Onsager's bound for Es²³⁺

In atomic units and in the continuum, 76 electrons around a fixed charge 99 have H = Σ (pᵢ²/2 − 99/rᵢ) + Σ 1/rᵢⱼ, with 2850 pairs. Bound the lowest energy E.

Final and intermediate bounds are rounded outwards (lower ones down, upper ones up), with their coefficients rounded in the safe direction. Gaps and percentages come from the printed numbers.

1. Bare shells. The repulsion is positive and can be dropped. The levels −9801/(2n²), with 2n² places each, fill as 2, 8, 18, 32, 16, so E ≥ −(9801/2)·(2 + 8/4 + 18/9 + 32/16 + 16/25) ≥ −42350.

2. Screened shells. Let v = δ/(e^(δr) − 1). Lowering the centrifugal 1/r² to v² + δv makes −99v solvable (Eckart), with levels −(99/n − nδ/2)²/2 for all ℓ < n. Once n²δ ≥ 198 a level counts as 0, which is higher. Their filled sum is at least
S = −(99 − δ/2)² − 4(99/2 − δ)² − 9(33 − 3δ/2)² − 16(99/4 − 2δ)² = −39204 + 2970δ − 177δ²/2, if δ ≥ 7.92, which unbinds n = 5 and leaves 16 of the 76 at zero energy.
A cloud with potential Q(1/r − v) turns p²/2 − 99/r into Q/99 of the screened operator plus 1 − Q/99 of the bare one, and each is filled separately.

3. Onsager's inequality. The kernel (1 − e^(−μr))/r < 1/r is positive definite, and completing its square about a potential u(r)/r with u(0) = 0 gives Σ 1/rᵢⱼ ≥ Σ u(rᵢ)/rᵢ − ½∫(u′² + u″²/μ²)dr − 38μ. For u = Q(1 − rv) the integral term is Q²(δ + δ³/(5μ²))(15 − π²)/36, and (15 − π²)/36 < 1/7. The best μ/δ is near (Q²/665)^(1/3). Here and below, the rows show the best Q from a scan of integers, and a few others.
Q = 38, μ = 1.3δ: E ≥ (38/99)S − (61/99)·42350 − (1444/7 + 1444/(35·1.3²) + 76·1.3/2)δ ≥ −41150 + 859.9δ − 33.97δ², at least −35720 for δ = 13.
Q = 57, μ = 1.7δ: E ≥ (19/33)S − (14/33)·42350 − (3249/7 + 3249/(35·1.7²) + 76·1.7/2)δ ≥ −40540 + 1149δ − 50.96δ², at least −34070 for δ = 11.
Q = 76, μ = 2.1δ: E ≥ (76/99)S − (23/99)·42350 − (5776/7 + 5776/(35·2.1²) + 76·2.1/2)δ ≥ −39940 + 1337δ − 67.94δ², at least −33370 for δ = 9.8.
Q = 86, μ = 2.2δ: E ≥ (86/99)S − (13/99)·42350 − (7396/7 + 7396/(35·2.2²) + 76·2.2/2)δ ≥ −39620 + 1396δ − 76.88δ², at least −33290 for δ = 9.1.

4. A trial state. For this bound, take the filling 1s² 2p⁶ 2s² 3d¹⁰ 3s² 3p⁶ 4f¹⁴ 4s² 4p⁶ 4d¹⁰ 5g¹⁶, which needn't be the atom's own. Average over determinants and drop exchange. By Newton's theorem each pair repels by at most ⟨1/r⟩ of its later member, so each subshell sees a point charge Z* and can be hydrogenic. Within a nodeless one there is a further factor 1 − C(4n, 2n)/16ⁿ, at most 5/8 for 1s, 0.73 for 2p, 0.78 for 3d, 0.81 for 4f and 0.83 for 5g. Some combination of hydrogenic 3d and 4d is orthogonal to the 3d already chosen, and serves as 4d with energy at most −Z*²/32; likewise for 2s, 3s, 3p, 4s and 4p.
1s²: Z* = 99 − 5/16 = 98.6875, energy −2·98.6875²/2 ≤ −9739
2p⁶: Z* = 99 − 2 − 2.5·0.73 = 95.175, energy −6·95.175²/8 ≤ −6793
2s²: Z* = 99 − 8 − 0.5 = 90.5, energy −2·90.5²/8 ≤ −2047
3d¹⁰: Z* = 99 − 10 − 4.5·0.78 = 85.49, energy −10·85.49²/18 ≤ −4060
3s²: Z* = 99 − 20 − 0.5 = 78.5, energy −2·78.5²/18 ≤ −684
3p⁶: Z* = 99 − 22 − 2.5 = 74.5, energy −6·74.5²/18 ≤ −1850
4f¹⁴: Z* = 99 − 28 − 6.5·0.81 = 65.735, energy −14·65.735²/32 ≤ −1890
4s²: Z* = 99 − 42 − 0.5 = 56.5, energy −2·56.5²/32 ≤ −199
4p⁶: Z* = 99 − 44 − 2.5 = 52.5, energy −6·52.5²/32 ≤ −516
4d¹⁰: Z* = 99 − 50 − 4.5 = 44.5, energy −10·44.5²/32 ≤ −618
5g¹⁶: Z* = 99 − 60 − 7.5·0.83 = 32.775, energy −16·32.775²/50 ≤ −343
The sum is −28739, and rounding up, E ≤ −28730.

Result: −33290 ≤ E ≤ −28730. Relative to the trial state's total binding, 28730, the gaps are 47.4% (no repulsion) and 15.9% (Onsager). Screening with Q = 86 closes 66.5% of the first gap.

Uncertified slack: at Q = 86 and δ = 9.1 the true one-particle levels are 1s² −4518, 2s² −870, 2p⁶ −864, 3s² −234, 3p⁶ −228, 3d¹⁰ −217, 4s² −56, 4p⁶ −52, 4d¹⁰ −43, 4f¹⁴ −28, 5s² −14, 5p⁶ −13, 5d⁸ −9.2. They sum to about −21392, against (86/99)S − (13/99)·42350 ≈ −22505, so step 2 loses 1113. A numerical mean field with exchange gives −30361, which is 1631 below the trial bound. That leaves 1816 of the gap 4560 to Onsager's step and that estimate's own error.

Rescaling step 1 shows that a state with kinetic energy T has a nuclear attraction of at most 2√(42350T). In the state of energy E, T = −E ≥ 28730 by the virial theorem, and the repulsion is the attraction less 2T. That falls with T here, so ⟨Σ 1/rᵢⱼ⟩ ≤ 2√(42350·28730) − 2·28730 ≤ 12400.

Second case. Onsager's bound for Ds³⁴⁺. 76 electrons around a fixed charge 110 have H = Σ (pᵢ²/2 − 110/rᵢ) + Σ 1/rᵢⱼ, with 2850 pairs.

1. Bare shells. The levels −6050/n², with 2n² places each, fill as 2, 8, 18, 32, 16, so E ≥ −6050·(2 + 8/4 + 18/9 + 32/16 + 16/25) ≥ −52280.

2. Screened shells. Their filled sum is at least
S = −(110 − δ/2)² − 4(55 − δ)² − 9(110/3 − 3δ/2)² − 16(55/2 − 2δ)² = −48400 + 3300δ − 177δ²/2, if δ ≥ 8.8, which unbinds n = 5 and leaves 16 of the 76 at zero energy.

3. Onsager's inequality. The kernel (1 − e^(−μr))/r < 1/r is positive definite, and completing its square about a potential u(r)/r with u(0) = 0 gives Σ 1/rᵢⱼ ≥ Σ u(rᵢ)/rᵢ − ½∫(u′² + u″²/μ²)dr − 38μ. The best μ/δ is near (Q²/665)^(1/3).
Q = 38, μ = 1.3δ: E ≥ (19/55)S − (36/55)·52280 − (1444/7 + 1444/(35·1.3²) + 76·1.3/2)δ ≥ −50940 + 859.9δ − 30.58δ², at least −44900 for δ = 14.
Q = 57, μ = 1.7δ: E ≥ (57/110)S − (53/110)·52280 − (3249/7 + 3249/(35·1.7²) + 76·1.7/2)δ ≥ −50270 + 1149δ − 45.86δ², at least −43090 for δ = 13.
Q = 76, μ = 2.1δ: E ≥ (38/55)S − (17/55)·52280 − (5776/7 + 5776/(35·2.1²) + 76·2.1/2)δ ≥ −49600 + 1337δ − 61.15δ², at least −42300 for δ = 11.
Q = 86, μ = 2.2δ: E ≥ (43/55)S − (12/55)·52280 − (7396/7 + 7396/(35·2.2²) + 76·2.2/2)δ ≥ −49250 + 1396δ − 69.20δ², at least −42210 for δ = 10.

4. A trial state.
1s²: Z* = 110 − 5/16 = 109.6875, energy −2·109.6875²/2 ≤ −12031
2p⁶: Z* = 110 − 2 − 2.5·0.73 = 106.175, energy −6·106.175²/8 ≤ −8454
2s²: Z* = 110 − 8 − 0.5 = 101.5, energy −2·101.5²/8 ≤ −2575
3d¹⁰: Z* = 110 − 10 − 4.5·0.78 = 96.49, energy −10·96.49²/18 ≤ −5172
3s²: Z* = 110 − 20 − 0.5 = 89.5, energy −2·89.5²/18 ≤ −890
3p⁶: Z* = 110 − 22 − 2.5 = 85.5, energy −6·85.5²/18 ≤ −2436
4f¹⁴: Z* = 110 − 28 − 6.5·0.81 = 76.735, energy −14·76.735²/32 ≤ −2576
4s²: Z* = 110 − 42 − 0.5 = 67.5, energy −2·67.5²/32 ≤ −284
4p⁶: Z* = 110 − 44 − 2.5 = 63.5, energy −6·63.5²/32 ≤ −756
4d¹⁰: Z* = 110 − 50 − 4.5 = 55.5, energy −10·55.5²/32 ≤ −962
5g¹⁶: Z* = 110 − 60 − 7.5·0.83 = 43.775, energy −16·43.775²/50 ≤ −613
The sum is −36749, and rounding up, E ≤ −36740.

Result: −42210 ≤ E ≤ −36740. Relative to the trial state's total binding, 36740, the gaps are 42.3% (no repulsion) and 14.9% (Onsager). Screening with Q = 86 closes 64.8% of the first gap.

Uncertified slack: at Q = 86 and δ = 10 the true one-particle levels are 1s² −5630, 2s² −1122, 2p⁶ −1115, 3s² −329, 3p⁶ −323, 3d¹⁰ −311, 4s² −100, 4p⁶ −95, 4d¹⁰ −85, 4f¹⁴ −69, 5s² −36, 5p⁶ −33, 5d⁸ −28. They sum to about −28980, against (43/55)S − (12/55)·52280 ≈ −30366, so step 2 loses 1386. A numerical mean field with exchange gives −38716, which is 1976 below the trial bound. That leaves 2108 of the gap 5470 to Onsager's step and that estimate's own error.